Bottom of the lowest band, from local energies, in an orthorhombic lattice with space group Pmna

A particle in the infinite continuum has H = −∇² + V, where

V = 0.4 C₁ + 0.4 C₂ + 0.5 C₃
C₁ = cos y
C₂ = sin y sin z
C₃ = cos x cos z

The coordinates are the phases bᵢ·r of the cell's reciprocal basis, so ∇² = ∂x² + 0.75∂y² + 1.25∂z², with energies in units of ħ²b₁²/2m. Reciprocal vectors G = (h, j, l) have integer entries, and |G|² = h² + 0.75j² + 1.25l². Bound the least energy E₀, which is measured from V's mean.

Bounds are rounded outwards (lower ones down, upper ones up). Percentages come from the printed numbers.

Term by term V ≥ −(0.4×1 + 0.4×1 + 0.5×1) = −1.3, and subdividing the cell proves V ≥ v = −0.901. To improve on E₀ ≥ −0.901, write H = (∇ + ∇S)†·(∇ + ∇S) + ε, with S real and periodic. Here ε = V + ∇²S − |∇S|² is the local energy of exp(−S). The first term is nonnegative and annihilates exp(−S), so min ε ≤ E₀ ≤ max ε (Barta).

Build S from C₁, C₂ and C₃. Each symmetrized wave C below has −∇²C = tC, so its coefficient in ∇Cᵢ·∇Cⱼ is that in CᵢCⱼ times (tᵢ + tⱼ − t)/2.

wave | t | size at most
C₁ | 0.75 | 1
C₂ | 2 | 1
C₃ | 2.25 | 1
C₄ = cos x cos y cos z | 3 | 1
C₅ = cos 2y | 3 | 1
C₆ = cos 2x | 4 | 1
C₇ = sin 2y sin z | 4.25 | 1
C₈ = cos 2z | 5 | 1
C₉ = cos x sin y sin 2z | 6.75 | 1
C₁₀ = cos 2y cos 2z | 8 | 1
C₁₁ = cos 2x cos 2z | 9 | 1

C₁² = 1/2 + (1/2) C₅, so |∇C₁|² = 3/8 − (3/8) C₅
C₁C₂ = (1/2) C₇, so ∇C₁·∇C₂ = −(3/8) C₇
C₁C₃ = C₄, so ∇C₁·∇C₃ = 0
C₂² = 1/4 − (1/4) C₅ − (1/4) C₈ + (1/4) C₁₀, so |∇C₂|² = 1/2 − (1/8) C₅ + (1/8) C₈ − (1/2) C₁₀
C₂C₃ = (1/2) C₉, so ∇C₂·∇C₃ = −(5/8) C₉
C₃² = 1/4 + (1/4) C₆ + (1/4) C₈ + (1/4) C₁₁, so |∇C₃|² = 9/16 + (1/16) C₆ − (1/16) C₈ − (9/16) C₁₁

For S = s₁C₁ + s₂C₂ + s₃C₃, ε has mean −0.375 s₁² − 0.5 s₂² − 0.5625 s₃², and its terms include C₁ times 0.4 − 0.75 s₁, C₂ times 0.4 − 2 s₂ and C₃ times 0.5 − 2.25 s₃.

The coefficients 8/15, 0.2 and 2/9 would make ∇²S cancel V. Tuned for a term-by-term estimate, S = 0.4 C₁ + 0.2 C₂ + 0.22 C₃ gives
ε = −0.107225 + 0.1 C₁ + 0.005 C₃ + 0.065 C₅ − 0.003025 C₆ + 0.06 C₇ − 0.001975 C₈ + 0.055 C₉ + 0.02 C₁₀ + 0.027225 C₁₁.
The waves add up to at most 0.3373 in size, so E₀ ≥ −0.445.

Tuned for the true minimum, S = 0.35 C₁ + 0.16 C₂ + 0.2 C₃ gives
ε = −0.0812375 + 0.1375 C₁ + 0.08 C₂ + 0.05 C₃ + 0.0491375 C₅ − 0.0025 C₆ + 0.042 C₇ − 0.0007 C₈ + 0.04 C₉ + 0.0128 C₁₀ + 0.0225 C₁₁.
At (0, π/2, 3π/2), ε ≈ −0.222, and subdivision proves −0.235 ≤ ε ≤ 0.19 everywhere.

Since min ε is concave in S, it can be maximized numerically, and then proved by subdivision. The listed waves join S in order of their terms' sizes in the last ε above. The shortfall is measured from the upper end of −0.140750 ≤ E₀ ≤ −0.140749, which Ritz's method and a Schur complement give in 649 fully symmetric functions (the ground state is positive, so it has that symmetry).

waves in S | rounded coefficients of C₁, C₂, C₃ | E₀ ≥ | relative shortfall | time
C₁, C₂ and C₃ | 0.35, 0.16, 0.20 | −0.2332 | 66% | 0.1 s
+ C₅, C₇ | 0.45, 0.18, 0.20 | −0.1974 | 40% | 0.1 s
+ C₉, C₁₀, C₁₁ | 0.45, 0.19, 0.22 | −0.1612 | 15% | 0.4 s
+ C₄, C₆, C₈ | 0.45, 0.19, 0.22 | −0.1566 | 11% | 0.7 s
+ 11 more from the previous row's ε | 0.48, 0.19, 0.22 | −0.1448 | 2.9% | 0.8 s
+ 22 more from the previous row's ε | 0.50, 0.20, 0.22 | −0.14111 | 0.26% | 1.9 s

Add one wave to C₁, C₂ and C₃ and optimize again, for six of the eight others. C₅ with a rounded coefficient of 0.014 gives E₀ ≥ −0.2200 (removing 14% of the shortfall), C₆ with −0.0027 gives −0.2228 (11%), C₇ with 0.0062 gives −0.2283 (5.3%), C₉ with 0.0052 gives −0.2192 (15%), C₁₀ with −0.0022 gives −0.2281 (5.5%) and C₁₁ with 0.0022 gives −0.2278 (5.8%).

Second-order perturbation theory gives −0.4²×(1/2)/0.75 − 0.4²×(1/4)/2 − 0.5²×(1/4)/2.25 ≈ −0.1544, which is provably too low, by about 9.7% of |E₀|.